Classical spins with pseudo-dipolar terms on the diamond lattice, with J₁ and P₁

The infinite diamond lattice has sites (0,0,0), (1,1,1), repeated with periods (2,2,0), (2,0,2) and (0,2,2), with metric R² = x² + y² + z². Each site has a classical unit vector S in three dimensions, and each pair of class 1 has the energy J₁ S·S′ + P₁(n·S)(n·S′). For the separation (x, y, z) from S to S′, n is the shortest integer vector along it.

class | R² | example | pairs per site
1 | 3 | (0,0,0) to (1,1,1) | 2

Bound the ground-state energy per site, E₀, for (J₁, P₁) = (3, −1), (−4, −1), (1, −1) and (−3, 2).

Decimal bounds are rounded outwards (lower ones down, upper ones up). Gaps come from the printed bounds.

The Luttinger–Tisza method relaxes |S| = 1 on every site to ⟨|S|²⟩ = 1 on average. The energy is then a quadratic form in Fourier modes, so E₀ ≥ min λ(k), where λ is the lowest eigenvalue of Λ = ½ Σ M e^(ik·r), summed over the separations r from one sublattice to another, with M the matrix of a bond S·MS′. Here k·r = ux + vy + wz, and the sublattices are those of (0,0,0) and (1,1,1). The nonzero upper entries are
Λ(1x,2x) = Λ(1y,2y) = Λ(1z,2z) = 2J₁(cos u cos v cos w − i sin u sin v sin w) + 2P₁(cos u cos v cos w − i sin u sin v sin w)
Λ(1x,2y) = Λ(1y,2x) = 2P₁(i cos u cos v sin w − sin u sin v cos w)
Λ(1x,2z) = Λ(1z,2x) = 2P₁(i cos u sin v cos w − sin u cos v sin w)
Λ(1y,2z) = Λ(1z,2y) = −2P₁(cos u sin v sin w − i sin u cos v cos w)

Symmetric points of the zone, with some exact eigenvalues, are:
k₁ = (0°, 0°, 0°): −2J₁ − 2P₁ (×3), 2J₁ + 2P₁ (×3)
k₂ = (90°, 0°, 0°): −2P₁ (×2), 0 (×2), 2P₁ (×2)
k₃ = (90°, 45°, 0°): −2P₁ (×2), 0 (×2), 2P₁ (×2)
k₄ = (45°, 45°, 45°): −J₁ − 2P₁ (×2), J₁ − P₁, P₁ − J₁, J₁ + 2P₁ (×2)

For (3, −1), the largest singular value of M is 3 in class 1, so term by term E₀ ≥ −2·3 = −6.
In floating point, λ = −4, −2, −2, −4 at the symmetric points. The least found is −4, at k₁ and k₄. A grid of N steps along each reciprocal period misses at most B(2π/N)²/8, where B sums bounds on Λ's second derivatives in those phases. With B = 9/2, the grids N = 8, 64, 1024 (refined only where needed, in interval arithmetic) each have the least λ = −4, and so prove E₀ ≥ −4.35, −4.0055, −4.0001, in 30 s.
Collinear spins with periods (2,2,0), (2,0,2), (0,2,2), pointing along [1,0,0] at (0,0,0); [−1,0,0] at (1,1,1), have energies per site, coupling by coupling, of (−6, 2) and E = −4. So −4.0001 ≤ E₀ ≤ −4. Relative to the size of the upper bound, the gaps were 50% (terms) and 0.0025% (Luttinger–Tisza, all from the grid and rounding).

For (−4, −1), the largest singular value of M is 7 in class 1, so term by term E₀ ≥ −2·7 = −14.
Here λ = −10, −2, −2, −6 at the symmetric points. The least found is −10, at k₁. With B = 63/8, the grids N = 8, 64, 8192 each have the least λ = −10, and so prove E₀ ≥ −10.61, −10.0095, −10.0001, in 0.3 s.
Parallel spins along (−1,0,0) have energies (−8, −2) and E = −10. So −10.0001 ≤ E₀ ≤ −10. The gaps were 40% (terms) and 0.0010% (Luttinger–Tisza, all from the grid and rounding).

For (1, −1), the largest singular value of M is 2 in class 1, so term by term E₀ ≥ −2·2 = −4.
Here λ = 0, −2, −2, −2 at the symmetric points. The least found is −2.1877, at k = (61.6°, 61.6°, 0°). With B = 9/4, the grids N = 8, 64, 8192 have the least λ = −2.1683, −2.1876, −2.18767, and so prove E₀ ≥ −2.35, −2.1904, −2.1877, in 3 s. The eigenvector there is elliptical, with axis ratio 0.54 on the first sublattice.
Coplanar spins, optimized in the 6-site cell with periods (2,0,2), (0,4,0), (−2,2,4) (directions not listed), have energies (−0.2345, −1.8781) and E ≤ −2.1126. So −2.1877 ≤ E₀ ≤ −2.1126. The gaps were 89% (terms) and 3.6% (Luttinger–Tisza).

For (−3, 2), the largest singular value of M is 3 in class 1, so term by term E₀ ≥ −2·3 = −6.
Here λ = −2, −4, −4, −5 at the symmetric points. The least found is −5, at k₄. With B = 45/8, the grids N = 8, 64, 8192 each have the least λ = −5, and so prove E₀ ≥ −5.44, −5.0068, −5.0001, in 1 s.
Collinear spins with periods (2,0,2), (0,2,2), (2,2,−4), pointing along [−1,−1,1] at (0,0,0), (1,1,1); [1,1,−1] at (4,0,0), (5,1,1), have energies (−3, −2) and E = −5. So −5.0001 ≤ E₀ ≤ −5. The gaps were 20% (terms) and 0.0020% (Luttinger–Tisza, all from the grid and rounding).